Consistent marginals for the cluster–Ising chain

Each site n ∈ ℤ has a spin ½, with Pauli matrices Xₙ, Yₙ, Zₙ, and

H = Σₙ [−XₙZₙ₊₁Xₙ₊₂ + YₙYₙ₊₁].

Bound the ground-state energy per site, e, by requiring a cluster's density matrix to look translation invariant.

Gaps and percentages come from the printed, rounded numbers.

On sites 1…5, sharing each term equally among its copies gives

K = −(1/3) (X₁Z₂X₃ + X₂Z₃X₄ + X₃Z₄X₅) + (1/4) (Y₁Y₂ + Y₂Y₃ + Y₃Y₄ + Y₄Y₅),

whose translates add up to H. The sectors of K begin at −(5 + √13)/6 ≈ −1.4343 for even parity of the number of steps down from all spins up and −(5 + √13)/6 ≈ −1.4343 for odd. So e ≥ −1.4343 (bounds are verified and rounded outwards). Averaged over translations, the true state has the same reduced density matrix (marginal) on sites 1…4 and on 2…5, and minimizing ⟨K⟩ under that condition raises the bound to −1.4143. To see what matters, each row below requires one more operator to have the same mean on all its copies in the cluster. Each was picked for its gain and simplicity, from up to 13 tried at that step.

operator | copies' means in the previous optimal density matrix | e ≥ | part of the full gain so far
XₙZₙ₊₁Xₙ₊₂ | 0.80, 0.55, 0.80 | −1.4143 | 100%

The multipliers of these conditions add terms that cancel between translates. Rounded, they give the certificate

K′ = −0.5 X₁Z₂X₃ − 0.5 X₃Z₄X₅ + 0.5 Y₂Y₃ + 0.5 Y₃Y₄.

The sectors of K′ begin at −√2 ≈ −1.41421 for even parity and −√2 ≈ −1.41421 for odd. So e ≥ −1.4143.

On sites 1…7, equal shares give −1.3959, and equal marginals on 1…6 and on 2…7 give −4/3.

operator | copies' means in the previous optimal density matrix | e ≥ | part of the full gain so far
YₙYₙ₊₁ | −0.71, −0.86, −0.49, −0.49, −0.86, −0.71 | −1.3550 | 65%
XₙZₙ₊₁Xₙ₊₂ | 0.71, 0.63, 0.74, 0.63, 0.71 | −4/3 | 100%

Rounded, the multipliers of these conditions give

K″ = −(1/3) X₁Z₂X₃ − (2/3) X₄Z₅X₆ + (2/3) Y₃Y₄ + (1/3) Y₆Y₇.

The sectors of K″ begin at −4/3 for even parity and −4/3 for odd. So e ≥ −4/3.

Matrix-product states of bond dimension χ give e ≤ −1.188 (χ = 2), −1.256 (χ = 4), −1.269 (χ = 8), −1.272 (χ = 16) and −1.273 (χ = 32). The best product state found has −1.000, so the correlation energy is about 0.273. The table's three lower bounds impose no condition, equal means for the terms of H, and equal marginals. The gap from the third to −1.273 is given relative to the correlation energy.

cluster | states | no condition | terms of H | marginals | gap | time
1, 2, 3 | 8 | −2 | −2 | −2 | 266% | 0.4 s
1…4 | 16 | −1.536 | −1.4143 | −1.4143 | 52% | 0.02 s
1…5 | 32 | −1.4343 | −1.4143 | −1.4143 | 52% | 0.03 s
1…6 | 64 | −1.482 | −1.4143 | −1.4143 | 52% | 0.06 s
1…7 | 128 | −1.3959 | −4/3 | −4/3 | 22% | 0.5 s

Hence −4/3 ≤ e ≤ −1.273. On sites 1…7, operators outside H add nothing to the digits of −4/3.

uncertified mean | optimum on 5 spins | on 7 | trial state
XₙZₙ₊₁Xₙ₊₂ | 0.707 | 0.667 | 0.641
YₙYₙ₊₁ | −0.707 | −0.667 | −0.632

The optimum has entropy 1.00 bits on sites 1…5 but 1.60 on 1…4, a drop that no translation-invariant state can have. On 1…7 the drop is 0.30 bits.

With coefficient g on O = YₙYₙ₊₁, equal marginals within sites 1…6 and freshly optimized trial states with χ ≤ 16 give:

g | e ≥ | e ≤ | product state | gap | ⟨O⟩ at the optimum | in the trial state
0.25 | −1.031 | −1.015 | −0.500 | 3.1% | −0.243 | −0.126
0.5 | −1.119 | −1.063 | −0.500 | 9.9% | −0.447 | −0.259
1 | −1.4143 | −1.272 | −1.000 | 52% | −0.707 | −0.626
1.5 | −1.803 | −1.671 | −1.500 | 77% | −0.832 | −0.878
2 | −2.237 | −2.127 | −2.000 | 87% | −0.894 | −0.934